The zero-point energy of springs on a triangle

Each site has a position x and a momentum p = −i∂/∂x. Enclose the lowest eigenvalue E₀ of
  (a) 2H = Σ pᵢ² + 3x₁² + 3x₂² + 3x₃² + 2(x₁ − x₂)² + 2(x₁ − x₃)² + 2(x₂ − x₃)²
  (b) 2H = Σ pᵢ² + 2x₁² + 2x₂² + 2x₃² + 3(x₁ − x₂)² + 3(x₁ − x₃)² + 3(x₂ − x₃)²
  (c) 2H = Σ pᵢ² + 3x₁² + 3x₂² + 3x₃² + 4(x₁ − x₂)² + 4(x₁ − x₃)² + 4(x₂ − x₃)²

Bounds are rounded outwards (lower ones down, upper ones up), and the rounded matrix W has its diagonal lowered where the proof needs it. Percentages come from the rounded numbers as printed.

(a) The potential is xᵀKx/2, with K = [[7, −2, −2], [−2, 7, −2], [−2, −2, 7]]. Dropping the springs gives E₀ ≥ 3√3/2 ≥ 2.5980, and a product of Gaussians gives E₀ ≤ ½Σ√Kᵢᵢ = 3√7/2 ≤ 3.9687. The exact answer is ½ tr √K, so let W be a rounded, symmetric √K. With A = ∇ + Wx and R = K − W², 2H = A†·A + ΣWᵢᵢ + xᵀRx. If R is diagonally dominant then R ⪰ 0, and ½ tr W is a lower bound. The energy of the state exp(−xᵀWx/2) exceeds that by ¼ tr(RW⁻¹), which is at most (tr R)/(4w) if W ⪰ w > 0.

Take W = [[2.5, −0.4, −0.4], [−0.4, 2.5, −0.4], [−0.4, −0.4, 2.5]].
Then R = [[0.43, −0.16, −0.16], [−0.16, 0.43, −0.16], [−0.16, −0.16, 0.43]], whose diagonal dominates by 0.11, 0.11, 0.11. So E₀ ≥ 3.75. Gershgorin's discs give w = 1.7, and E₀ ≤ 3.75 + 1.29/(4·1.7) = 2679/680 ≤ 3.9398.

Take W = [[2.56, −0.42, −0.42], [−0.42, 2.56, −0.42], [−0.42, −0.42, 2.56]].
Then R = [[0.0936, −0.026, −0.026], [−0.026, 0.0936, −0.026], [−0.026, −0.026, 0.0936]], whose diagonal dominates by 0.0416, 0.0416, 0.0416. So E₀ ≥ 3.84. Gershgorin's discs give w = 1.72, and E₀ ≤ 3.84 + 0.2808/(4·1.72) = 1335/344 ≤ 3.8809.

Hence 3.84 ≤ E₀ ≤ 3.8809, a gap of 3.2% of the upper bound on what the springs add (3.8809 − 2.598 = 1.2829). Numerically (uncertified) E₀ ≈ 3.8660, so the lower bound has 64% of the slack.

(b) Now K = [[8, −3, −3], [−3, 8, −3], [−3, −3, 8]]. Without springs, E₀ ≥ 3√2/2 ≥ 2.1213, and a product of Gaussians gives E₀ ≤ ½Σ√Kᵢᵢ = 3√2 ≤ 4.2427.

Take W = [[2.6, −0.6, −0.6], [−0.6, 2.6, −0.6], [−0.6, −0.6, 2.6]].
Then R = [[0.52, −0.24, −0.24], [−0.24, 0.52, −0.24], [−0.24, −0.24, 0.52]], whose diagonal dominates by 0.04, 0.04, 0.04. So E₀ ≥ 3.9. Gershgorin's discs give w = 1.4, and E₀ ≤ 3.9 + 1.56/(4·1.4) = 117/28 ≤ 4.1786.

Take W = [[2.66, −0.64, −0.64], [−0.64, 2.66, −0.64], [−0.64, −0.64, 2.66]].
Then R = [[0.1052, −0.0048, −0.0048], [−0.0048, 0.1052, −0.0048], [−0.0048, −0.0048, 0.1052]], whose diagonal dominates by 0.0956, 0.0956, 0.0956. So E₀ ≥ 3.99. Gershgorin's discs give w = 1.38, and E₀ ≤ 3.99 + 0.3156/(4·1.38) ≤ 4.0472.

Hence 3.99 ≤ E₀ ≤ 4.0472, a gap of 3.0% of the upper bound on what the springs add (4.0472 − 2.1213 = 1.9259). Numerically E₀ ≈ 4.0237, so the lower bound has 59% of the slack.

(c) Now K = [[11, −4, −4], [−4, 11, −4], [−4, −4, 11]]. Without springs, E₀ ≥ 3√3/2 ≥ 2.5980, and a product of Gaussians gives E₀ ≤ ½Σ√Kᵢᵢ = 3√11/2 ≤ 4.9750.

Take W = [[3.1, −0.7, −0.7], [−0.7, 3.1, −0.7], [−0.7, −0.7, 3.1]].
Then R = [[0.41, −0.15, −0.15], [−0.15, 0.41, −0.15], [−0.15, −0.15, 0.41]], whose diagonal dominates by 0.11, 0.11, 0.11. So E₀ ≥ 4.65. Gershgorin's discs give w = 1.7, and E₀ ≤ 4.65 + 1.23/(4·1.7) = 657/136 ≤ 4.8309.

Hence 4.65 ≤ E₀ ≤ 4.8309, a gap of 8.1% of the upper bound on what the springs add (4.8309 − 2.598 = 2.2329). Numerically E₀ ≈ 4.7390, so the upper bound has 51% of the slack.